A particle in a polyomino of 13 squares with one partition

· A B C ·
· D E F G
· H I J K
L M · · ·

A to M are unit squares. A wall of zero thickness stands between C and F. Bound the lowest eigenvalue λ of the continuum −∇² in the lettered region, with ψ = 0 on its walls. How is the kinetic energy shared between the directions?

Bounds, including the ranges in percent, are rounded outwards (lower ones down, upper ones up). Gaps and those ranges come from the printed bounds.

Enlarging the region lowers λ, so the enclosing 5×4 box gives λ ≥ π²(1/25 + 1/16) ≥ 1.011. Rounding it into a disc of the same area 13 also lowers it (Faber–Krahn), so λ ≥ 2.4048²π/13 ≥ 1.397. Along a wall-to-wall chord of length ℓ, the kinetic energy is at least π²/ℓ² per unit probability. Summed over the axis-parallel chords through a point, 1/ℓ² is 1/16 + 1/16 = 1/8 in D and H; 1/16 + 1/9 = 25/144 in A, E and I; 1/9 + 1/9 = 2/9 in B; 1/16 + 1/4 = 5/16 in F, G, J, K and M; 1/9 + 1 = 10/9 in C; 1/4 + 1 = 5/4 in L. So λ ≥ π²/8 ≥ 1.233.

The inscribed 4×2 rectangle DEFGHIJK gives λ ≤ 5π²/16 ≤ 3.085. A better trial state mixes the normalized ground states of two rectangles, each extended by zero: u₁ on DEFGHIJK (4×2, level 3.085) and u₂ on ABDEHI (2×3, level 3.565). Where they overlap, (∫uᵢuⱼ, ∫∇uᵢ·∇uⱼ) is (0.486, 0.834) for u₁u₂. These are rounded to the safe side, and ψ = 5u₁ + 3u₂ has ∫ψ² ≥ 48.58 and ∫|∇ψ|² ≤ 134.23, so λ ≤ 2.764.

Hersch's method gives each shared edge its own number p, and adds p∫ψ² over that edge to the energy on one side and −p∫ψ² on the other, which changes nothing in total. Each square then separates into intervals with these Robin coefficients at their ends (∞ at walls), and λ is at least the lowest square's level. The table gives each interval's two coefficients and its ground state, with rounded constants and coordinates measured within the square, and adds up the exact levels, each rounded down.

square | x ends: ground state | y ends: ground state | level ≥
A | (∞, −0.5): sin(1.17x) | (−0.6, ∞): sin(1.05(1−y)) | 1.358 + 1.108 = 2.466
B | (0.5, 2.7): sin(1.42(1−x) + 0.49) | (−0.9, ∞): sin(0.542(1−y)) | 2.026 + 0.294 = 2.320
C | (−2.7, ∞): sinh(2.67(1−x)) | (∞, ∞): sin(πy) | −7.153 + 9.869 = 2.716
D | (∞, −0.5): sin(1.17x) | (0.4, 0.6): cos(0.956y − 0.40) | 1.358 + 0.914 = 2.272
E | (0.5, 0.9): cos(1.11x − 0.42) | (0.3, 0.9): cos(1.01y − 0.29) | 1.225 + 1.027 = 2.252
F | (−0.9, 1): sinh(0.881(1−x) + 1.4) | (0.3, ∞): sin(1.74(1−y)) | −0.776 + 3.032 = 2.256
G | (−1, ∞): (1−x) | (−0.1, ∞): sin(1.50(1−y)) | 2.263
H | (∞, −0.3): sin(1.35x) | (1.9, −0.4): sin(0.698y + 0.35) | 1.829 + 0.487 = 2.316
I | (0.3, 0.2): cos(0.691x − 0.41) | (∞, −0.3): sin(1.35y) | 0.477 + 1.829 = 2.306
J | (−0.2, 1.1): sin(0.720(1−x) + 0.58) | (∞, −0.3): sin(1.35y) | 0.518 + 1.829 = 2.347
K | (−1.1, ∞): sinh(0.553(1−x)) | (∞, 0.1): sin(1.63y) | −0.307 + 2.663 = 2.356
L | (∞, −2.7): sinh(2.67x) | (∞, ∞): sin(πy) | −7.153 + 9.869 = 2.716
M | (2.7, ∞): sin(2.41(1−x)) | (∞, −1.9): sinh(1.80y) | 5.819 − 3.236 = 2.583

Hence λ ≥ 2.252, set by E. Subdividing tightens this. Each row below uses the optimal p on its grid for the lower bound, and Rayleigh–Ritz with piecewise biquadratic functions for the upper one. Graded parts grow as 1:3:5:… from both ends.

parts per side | numbers p | functions | lower | upper | gap/upper | time
1 | 16 | 33 | 2.295 | 2.508 | 8.5% | 7 ms
2 equal | 84 | 169 | 2.352 | 2.474 | 4.9% | 20 ms
4 equal | 376 | 753 | 2.395 | 2.460 | 2.6% | 40 ms
8 equal | 1584 | 3169 | 2.420 | 2.454 | 1.4% | 0.1 s
8 graded | 1584 | 3169 | 2.433 | 2.449 | 0.65% | 0.1 s
16 graded | 6496 | 12993 | 2.4427 | 2.4473 | 0.19% | 0.6 s

The certificate's 2.252 closes 81% of the gap between Faber–Krahn's 1.397 and the upper bound 2.4473.

Let T be the ground state's kinetic energy along the x axis. Multiplying that term by t is the same as dividing lengths along the axis by √t, and the new level is at most 2.4473 + (t − 1)T.

t | lower | upper | hence
0.25 | 1.4691 | 1.4724 | T ≤ 1.31
0.64 | 2.0543 | 2.0605 | T ≤ 1.10
0.81 | 2.2480 | 2.2549 | T ≤ 1.05
1.21 | 2.6323 | 2.6403 | T ≥ 0.880
1.44 | 2.8266 | 2.8348 | T ≥ 0.862
4 | 4.6293 | 4.6379 | T ≥ 0.727

With 2.4427 ≤ λ ≤ 2.4473, T is 35% to 43% of λ along x (the best trial state has 39.3%).